Bounds from concavity in the Hubbard model on the trellis lattice at n = 3/2

Spin-½ electrons move on an infinite two-dimensional lattice with sites A and B in each cell. Each cell's bonds, with the far end's cell offset in brackets, are of three types:
  α (legs): A–A(1,0), B–B(1,0), with t = 1
  β (rungs): A–B, with t = 0.5
  γ (between ladders): B–A(0,1), B–A(1,1), with t = 0.5
Each site has five bonds.

  H = −Σ_bonds t T_ij + Σ_sites U d_i,

with T_ij = Σ_σ (c†_iσ c_jσ + h.c.), n_i = n_i↑ + n_i↓ and d_i = n_i↑ n_i↓. Here U = 4. There are n = 3/2 electrons per site, or 3 per cell, and e is the ground-state energy per site. What do energy bounds at other values of U prove about w = ⟨∂H/∂U⟩ per site, in any ground state at U = 4?

Bounds on e and w are rounded outwards (lower ones down, upper ones up), and a tiny safety margin can shift even round values. Gaps come from the printed numbers.

Here w = ⟨d_i⟩, averaged over equivalent terms. The ground state at U = 4 is a trial state at any other U, so e(U) ≤ e(4) + (U − 4)w. A lower bound at a larger U therefore limits w from below, and one at a smaller U from above.

Lower bounds come from Anderson's argument. In a symmetry-averaged state equivalent terms have equal means, so one cell of H − μ Σ n_i has the same mean as any cluster operator h with the same total coefficient for each type of term. That mean is at least the lowest level of h over all particle numbers. All sites are equivalent. The coefficients are optimized on the sites A00 B00 B10 A11, and then on A00 B00 A10 B10 A11 A20 B20 A21, there with T_ij and S_i·S_j allowed on further pairs (S_i the spin at i), in 8 s a point. Sites are named by position, so B10 is site B of cell (1,0). Upper bounds are from mean-field states or strips in matrix-product states of bond dimension up to 64. The gap between the two is given relative to the energy that the upper bound gains over uncorrelated sites, filled at random so as to minimize just the on-site terms.

At U = 4, with sites numbered from 1 as listed, the coefficients on four sites, at μ = 5.73, round to
  h = −2 T_23 − 0.5 T_12 − 0.51 T_24 − 0.49 T_34 + 1.63 d_1 + 4.59 d_2 + 1.81 d_3 − 0.03 d_4 − 1.79 n_1 − 6.24 n_2 − 3.31 n_3 − 0.12 n_4.
With 0, 1, 2, … electrons the lowest levels are about 0.00, −7.35, −12.65, −14.48, −15.491, −15.516, −15.519, −15.514, −14.92. The proved minimum gives e ≥ [−15.5188 + 5.73 × 3]/2 ≥ 0.835. A separate certificate, not shown, has less rounded coefficients, and its own minimum over all particle numbers gives 0.836.

At U = 8, the coefficients on four sites, at μ = 9.41, round to
  h = −2 T_23 − 0.5 T_12 − 0.53 T_24 − 0.47 T_34 + 3.58 d_1 + 9.18 d_2 + 3.29 d_3 − 0.05 d_4 − 3.65 n_1 − 10.5 n_2 − 4.55 n_3 − 0.12 n_4.
The levels are about 0.00, −11.18, −17.45, −21.08, −22.44, −22.489, −22.496, −22.492, −21.64. The proved minimum gives e ≥ [−22.4961 + 9.41 × 3]/2 ≥ 2.866. A separate certificate with less rounded coefficients gives 2.868.

The table's other lower bounds, including all those on 8 sites, come from separate certificates that are not shown. Unless stated otherwise, what follows uses the better lower bound in each row.
U | lower bound, 4 sites | lower bound, 8 sites | upper bound | uncorrelated sites | gap
0 | −1.282 | −1.144 | – | – | –
1 | −0.736 | −0.593 | – | – | –
2 | −0.203 | −0.054 | 0.133 | 1.000 | 22%
3 | 0.319 | 0.476 | – | – | –
4 | 0.836 | 0.999 | 1.242 | 2.000 | 32%
6 | 1.856 | 2.032 | – | – | –
8 | 2.868 | 3.054 | 3.296 | 4.000 | 34%
12 | 4.880 | 5.081 | – | – | –
16 | 6.886 | 7.096 | – | – | –

The chords from U = 4 are:
  to 0: w ≤ (1.242 + 1.144)/4 ≤ 0.597
  to 1: w ≤ (1.242 + 0.593)/3 ≤ 0.612
  to 2: w ≤ (1.242 + 0.054)/2 ≤ 0.648
  to 3: w ≤ (1.242 − 0.476) ≤ 0.766
  to 6: w ≥ (2.032 − 1.242)/2 ≥ 0.395
  to 8: w ≥ (3.054 − 1.242)/4 ≥ 0.453
  to 12: w ≥ (5.081 − 1.242)/8 ≥ 0.479
  to 16: w ≥ (7.096 − 1.242)/12 ≥ 0.487
So 0.487 ≤ w ≤ 0.597, from U = 16 and 0. The trial state has 0.516 (uncertified). With four sites the range is 0.470 to 0.631. The short chord to 6 is not the best, and over so small a step the gap 0.243 amounts to 0.12 in w.

At U = 2 the best chords go to 16 and 0: w ≥ (7.096 − 0.133)/14 ≥ 0.497 and w ≤ (0.133 + 1.144)/2 ≤ 0.639, against 0.563 in the trial state.
At U = 8 the best chords go to 16 and 0: w ≥ (7.096 − 3.296)/8 ≥ 0.475 and w ≤ (3.296 + 1.144)/8 ≤ 0.555, against 0.504 in the trial state.
These two ranges overlap, so they do not prove that w changes at all. Concavity also fills in the table: e(5) is at least the average of 0.999 and 2.032, so at least 1.515, and at most 1.242 + 1 × (0.597) ≤ 1.839.